A wire network of four cells at flux 1/10 per square

1 2 2
3 4 2

Equal digits mark the unit squares of one cell, and thin wires follow the cells' outlines. With f = 1/10 flux quanta per square, bound the lowest eigenvalue λ of (−i d/ds − a)², where a is the vector potential along a wire and junctions are Kirchhoff. In a superconductor, λ sets the Little–Parks shift of Tc.

Bounds are rounded outwards (lower ones down, upper ones up). Percentages come from the printed bounds.

From the picture's lower left corner, the junctions are at A(1, 2), B(0, 1), C(1, 1), D(1, 0), E(2, 0). A ring of length P whose flux is δ from an integer costs at least (2πδ/P)². Share out each wire's kinetic energy among rings:

cells enclosed | wires | P | flux | level | share | share×level ≥
1 | AB AC BC | 4 | 1/10 | π²/400 | 1/3 | 0.0082
2 | AC AE CE | 8 | 3/10 | 9π²/1600 | 1/6 | 0.0092
2, 4 | AC AE CD DE | 8 | 2/5 | π²/100 | 1/6 | 0.0164
3, 4 | BC BD CE DE | 6 | 1/5 | π²/225 | 1/3 | 0.0146
1, 2, 3 | AB AE BD CD CE | 12 | 1/2 | π²/144 | 1/3 | 0.0228
1, 2, 4 | AB AE BC CD DE | 10 | 1/2 | π²/100 | 1/6 | 0.0164
1, 3, 4 | AB AC BD CE DE | 8 | 3/10 | 9π²/1600 | 1/6 | 0.0092
2, 3, 4 | AC AE BC BD DE | 10 | 1/2 | π²/100 | 1/6 | 0.0164

No wire's shares may exceed 1 in all, and each wire collects share×level from every ring through it. The phase θ is for later.

wire | cells beside it | ℓ | θ = 2πf∫x dy | share used | cost per probability
AB | 1 | 2 | 0 | 1 | 0.0082 + 0.0228 + 0.0164 + 0.0092 = 0.0566
AC | 1, 2 | 1 | −π/5 | 1 | 0.0082 + 0.0092 + 0.0164 + 0.0092 + 0.0164 = 0.0594
AE | 2 | 5 | −6π/5 | 1 | 0.0092 + 0.0164 + 0.0228 + 0.0164 + 0.0164 = 0.0812
BC | 1, 3 | 1 | 0 | 1 | 0.0082 + 0.0146 + 0.0164 + 0.0164 = 0.0556
BD | 3 | 2 | 0 | 1 | 0.0146 + 0.0228 + 0.0092 + 0.0164 = 0.0630
CD | 3, 4 | 1 | −π/5 | 2/3 | 0.0164 + 0.0228 + 0.0164 = 0.0556
CE | 2, 4 | 2 | −2π/5 | 1 | 0.0092 + 0.0146 + 0.0228 + 0.0092 = 0.0558
DE | 4 | 1 | 0 | 1 | 0.0164 + 0.0146 + 0.0164 + 0.0092 + 0.0164 = 0.0730

The cheapest wire bounds the whole, so λ ≥ 0.0556, set by BC and CD. From above, London's trial state has constant modulus. If its phase winds (0, 0, 0, 0) times around the cells, its loop currents 2πj obey Kirchhoff's equations, with lengths as resistances and winding − flux as the source:

4j₁ − j₂ − j₃ = −1/10
−j₁ + 8j₂ − 2j₄ = −3/10
−j₁ + 4j₃ − j₄ = −1/10
−2j₂ − j₃ + 4j₄ = −1/10

Thus j ≈ (−0.0544715, −0.0617886, −0.0560976, −0.0699187), and Σj×(right side) ≈ 0.036585. Times 4π², over the total length 15, this gives λ ≤ 0.09629. The windings (0, 1, 0, 0) give the next-lowest value, 0.1705.

Solving on each wire gives an exact count. The levels below k² number Σ⌊kℓ/π⌋ plus the negative pivots of the Hermitian matrix with diagonal Σ cot kℓ and off-diagonals −Σexp(iθ)/sin kℓ.

Here every kℓ is below π, so only the pivots count.

k | pivots, A to E | count
0.299 | 4.79, 5.52, 5.17, 3.43, 0.0018 | 0
0.2991 | 4.79, 5.52, 5.16, 3.42, −0.0012 | 1

The count gives 0.089401 ≤ λ ≤ 0.089461. The rings reach 62% of that upper bound, and London's exceeds it by 7.6%.

The three methods at this and other fields:

flux f | rings' bound, best shares | λ | London's bound | windings
1/16 | 0.0223 | 0.0368 to 0.0369 | 0.0377 | (0, 0, 0, 0)
1/10 | 0.0572 | 0.089401 to 0.089461 | 0.0963 | (0, 0, 0, 0)
1/8 | 0.0719 | 0.121 to 0.122 | 0.144 | (0, 1, 0, 0)
3/16 | 0.0681 | 0.118 to 0.119 | 0.129 | (0, 1, 0, 0)
1/4 | 0.0787 | 0.136 to 0.137 | 0.189 | (0, 1, 0, 0)
3/8 | 0.119 | 0.182 to 0.183 | 0.368 | (0, 1, 1, 0)
1/2 | 0.143 | 0.184 to 0.185 | 0.389 | (0, 2, 1, 0)